Extended Bose–Hubbard model on the zigzag chain at filling 1

Each site of the infinite zigzag chain (short bonds join i to i + 1, and long bonds i to i + 2) holds any number of bosons, n = b†b. A site has 2 short bonds and 2 long bonds.
H = −Σ_short K_ij − ½ Σ_long K_ij + 10 Σ_short n_i n_j + 5 Σ_long n_i n_j + Σ u_i, with K_ij = b_i†b_j + h.c. and u = 10n(n − 1).
Bound e, the lowest energy per site at mean density ⟨n⟩ = 1.

Bounds and percentage ranges are rounded outwards (lower ends down, upper ends up). Gaps and other percentages come from the printed numbers.

Anderson's bound writes H as a sum of overlapping cluster Hamiltonians h, each at least its lowest level. A chemical potential handles the density: replacing u by v = u − 21n shifts e by −21. Each h conserves N = Σ n, so small N can be diagonalized (levels at or near the minimum are rounded down, to certified floors). For the tail of large N, h is bounded by a sum of one-site floors, since ±K_ij ≤ n_i + n_j, and n_i n_j ≥ 0.
A short bond has h = −K₁₂ + 10n₁n₂ + (1/3)(v₁ + v₂). On |1, 1⟩, |2, 0⟩ (symmetrized) it is [−4, −2; −2, −22/3]. For N = 0…5 the lowest levels are 0, −8, −8.2701, −1.573, 11.581, 31.289. For whole n the floor is (10/3)n² − (34/3)n ≥ 8n − 28 on each end, so h ≥ 8N − 56, which is at least −8 from N = 6 on.
A long bond has 1/2 times the h of a short bond.
So e ≥ 21 − 8.2701 − 4.1351 ≥ 8.594.

Trial states bound e from above. The best Gutzwiller product of one-site states that was found has n = 1. On-site energy 0, neighbours' interaction 15 and hopping 0 give e ≤ 15.000. Products of clusters of 2 sites, holding 1/2 of the short bonds, give 14.808. A pair gas starts from n = 1 everywhere, with energy 15. Exciting a bond to (|2, 0⟩ + |0, 2⟩)/√2 costs Δ = 10 and 15, with matrix element τ = 2 and 1 on short and long bonds. Let ψ be the square root of a distribution that excites disjoint bonds with weight y² each, y = 0.18 and 0.06. As ψ ≥ 0 and no off-diagonal element of H is positive, other hops can be dropped, and a bond that is excited with probability w adds at most w(Δ − 2τ/y). The monomer–dimer recursion gives w ≥ 0.02918 and 0.003156. With 1 and 1 bonds per site that adds at most −0.414, so e ≤ 14.586. Matrix-product states of bond dimension 2, 4, 8 and 12 give 14.721, 14.411, 14.403 and 14.400.

In the table, a cluster's bonds first have equal weights within a class, each with its share of its ends. Then each u, n, K_ij and n_i n_j gets its own weight. The chemical potential is optimized for every entry. Sectors up to the listed N are certified one by one, on symmetric states, which hold the lowest level by Perron–Frobenius. A star is all the bonds at one site. A star's rim is the bonds among its tips. An asterisk means that the tail's floor is reached, so a higher N could do better. Gaps from the reweighted bounds to 14.400 are relative to T = 1.30, the size of the hopping energy in the matrix-product state.
clusters | sites | N ≤ | states in the largest sector | e ≥ (equal) | e ≥ (reweighted) | gap | seconds
bonds | 2, 2 | 24 | 13 | 8.594 | 8.594 | 447% | 0.1
triangles | 3 | 12 | 49 | 13.240 | 13.240 | 89% | 0.1
two triangles on one bond | 4 | 26 | 1834 | 13.872 | 14.075 | 25% | 2
stars | 5 | 32 | 16473 | 9.847 | 9.859 | 349% | 19
stars with their rims | 5 | 32 | 29529 | 14.020 | 14.279 | 9.3% | 35
6 consecutive sites | 6 | 28 | 118728 | 14.110 | 14.298* | 7.8% | 210

For the 6 consecutive sites, leaving the weights of n, of u or of the bonds unoptimized gives 14.241, 14.211 or 14.141. With all weights free, also making equivalent sites agree on every P(n) up to n = 4 gives 14.322. Thus 14.322 ≤ e ≤ 14.400, and the Gutzwiller bound is too high by 46% to 53% of T.

With the hopping scaled by s, using reweighted two triangles on one bond:
s | e ≥ | Gutzwiller e ≤ | its largest |⟨b⟩|
1/4 | 14.955 | 15.000 | 0
1/2 | 14.798 | 15.000 | 0
3/4 | 14.501 | 15.000 | 0
5/4 | 13.553 | 14.978 | 0.37
3/2 | 12.971 | 14.788 | 0.59
2 | 11.700 | 14.066 | 0.76
As e is concave in s, the true hopping energy at s = 1 is at least (11.7 − 14.4)/1 = −2.7 and at most (14.4 − 14.798)/0.5 = −0.796.